Frustrating spins 2 on a strip of 4 edge-sharing triangles

All 6 sites have spin s = 2. H = Σ J Sᵢ·Sⱼ over 9 bonds:
J = 4 on 2–4, 3–5
J = 1 on 1–2, 2–3, 4–5, 5–6
J = x on 1–3, 3–4, 4–6
As x rises from 0, bound the first point x* at which the ground state's total spin changes.

Bounds are rounded outwards (lower ones down, upper ones up), and the intercepts and slopes of the states' lines are rounded up. Percentages come from the printed bounds.

Write H = A + xB. For x ≤ 0, Lieb–Mattis applies to the sublattices {1,3,4,6} and {2,5}, of spins 4×2 = 8 and 2×2 = 4, so S = 4. Let E be the lowest energy with S = 4, and F that of the other 12 sectors. Certified diagonalization (<0.1 s) gives, at x = 0:
S | multiplets | energy ≥ | slope ⟨B⟩ ≤
0 | 65 | −53.700 | 0.682
1 | 180 | −54.639 | 2.701
2 | 260 | −55.815 | 5.018
3 | 295 | −57.044 | 7.509
4 | 285 | −58.279 | 10.151
5 | 240 | −52.341 | 9.517
6 | 180 | −44.714 | 9.077
7 | 120 | −35.031 | 9.074
The 5 sectors left out have energy ≥ −23.117.

Split B into solvable pieces, with S(…) summing spins:
  0.5 S₃·S(1,4) ≥ −0.5×2×(4 + 1) = −5; likewise S₄·S(3,6)
  0.5 S₁·S₃ ≥ −0.5×2×(2 + 1) = −3; likewise S₄·S₆
Pairs in several pieces get their full J: 2×0.5 = 1 on 1–3, 3–4 (and pairs equivalent by symmetry). So B ≥ −2×5 − 2×3 = −16. By Weyl, F ≥ −57.044 − 16x while E's state at x = 0 gives E ≤ −58.278 + 10.151x, so x* ≥ 1.234/26.151 ≥ 0.0471.

E and F are concave, so they lie above their chords and below their states' lines ⟨A⟩ + x⟨B⟩. The spin holds while one of E's lines is under F's chords, and has changed once one of F's lines is under E's chords. A coarse scan first finds the spin changed at x = 0.5, so start there.
x = 0.5: E ≥ −53.53 with line −57.797 + 8.538x, and F ≥ −54.59 (S = 0) with line −52.263 − 4.653x.
  −58.278 + 10.151x minus F's chord is −1.234 at 0 and 1.3875 at 0.5, so x* ≥ 0.5×1.234/2.6215 ≥ 0.23.
  −52.263 − 4.653x minus E's chord is 6.016 at 0 and −1.0595 at 0.5, so x* ≤ 0.5×6.016/7.0755 ≤ 0.43.
x = 0.3: E ≥ −55.333 with line −58.157 + 9.416x, and F ≥ −55.008 (S = 3) with line −56.783 + 5.918x.
  [0, 0.3] is safe: at worst, at 0.3, −55.332 < −55.008.
  −58.157 + 9.416x minus F's chord is −0.3242 at 0.3 and 1.141 at 0.5, so x* ≥ 0.3 + 0.2×0.3242/1.4652 ≥ 0.344.
  −56.783 + 5.918x minus E's chord is 0.3254 at 0.3 and −0.294 at 0.5, so x* ≤ 0.3 + 0.2×0.3254/0.6194 ≤ 0.406.
x = 0.37: E ≥ −54.683 with line −58.072 + 9.163x, and F ≥ −54.612 (S = 3) with line −56.607 + 5.396x.
  [0.3, 0.37] is safe: at worst, at 0.37, −54.681 < −54.612.
  −58.072 + 9.163x minus F's chord is −0.06969 at 0.37 and 1.0995 at 0.5, so x* ≥ 0.37 + 0.13×0.06969/1.16919 ≥ 0.377.
  −56.607 + 5.396x minus E's chord is 0.07252 at 0.37 and −0.379 at 0.5, so x* ≤ 0.37 + 0.13×0.07252/0.45152 ≤ 0.391.
x = 0.4: E ≥ −54.4094 with line −58.0248 + 9.0389x, and F ≥ −54.4533 (S = 3) with line −56.5121 + 5.1474x.
  −58.0248 + 9.0389x minus F's chord is −0.068407 at 0.37 and 0.04406 at 0.4, so x* ≥ 0.37 + 0.03×0.068407/0.112467 ≥ 0.3882.
  −56.5121 + 5.1474x minus E's chord is 0.075438 at 0.37 and −0.04374 at 0.4, so x* ≤ 0.37 + 0.03×0.075438/0.119178 ≤ 0.3890.

So 0.3882 ≤ x* ≤ 0.3890. The width is 0.21% of the lower end, and Weyl's bound reached 12% of that end. To first order in x, S = 3 would cross at (−57.044 + 58.279)/(10.151 − 7.509) ≈ 0.467. Classical spins start to cant near 0.435. Further diagonalization finds a ground state with S = 3 at x = 0.39; S = 0 at x = 0.5, 1, 1.5, 2, 3, 5 and 10.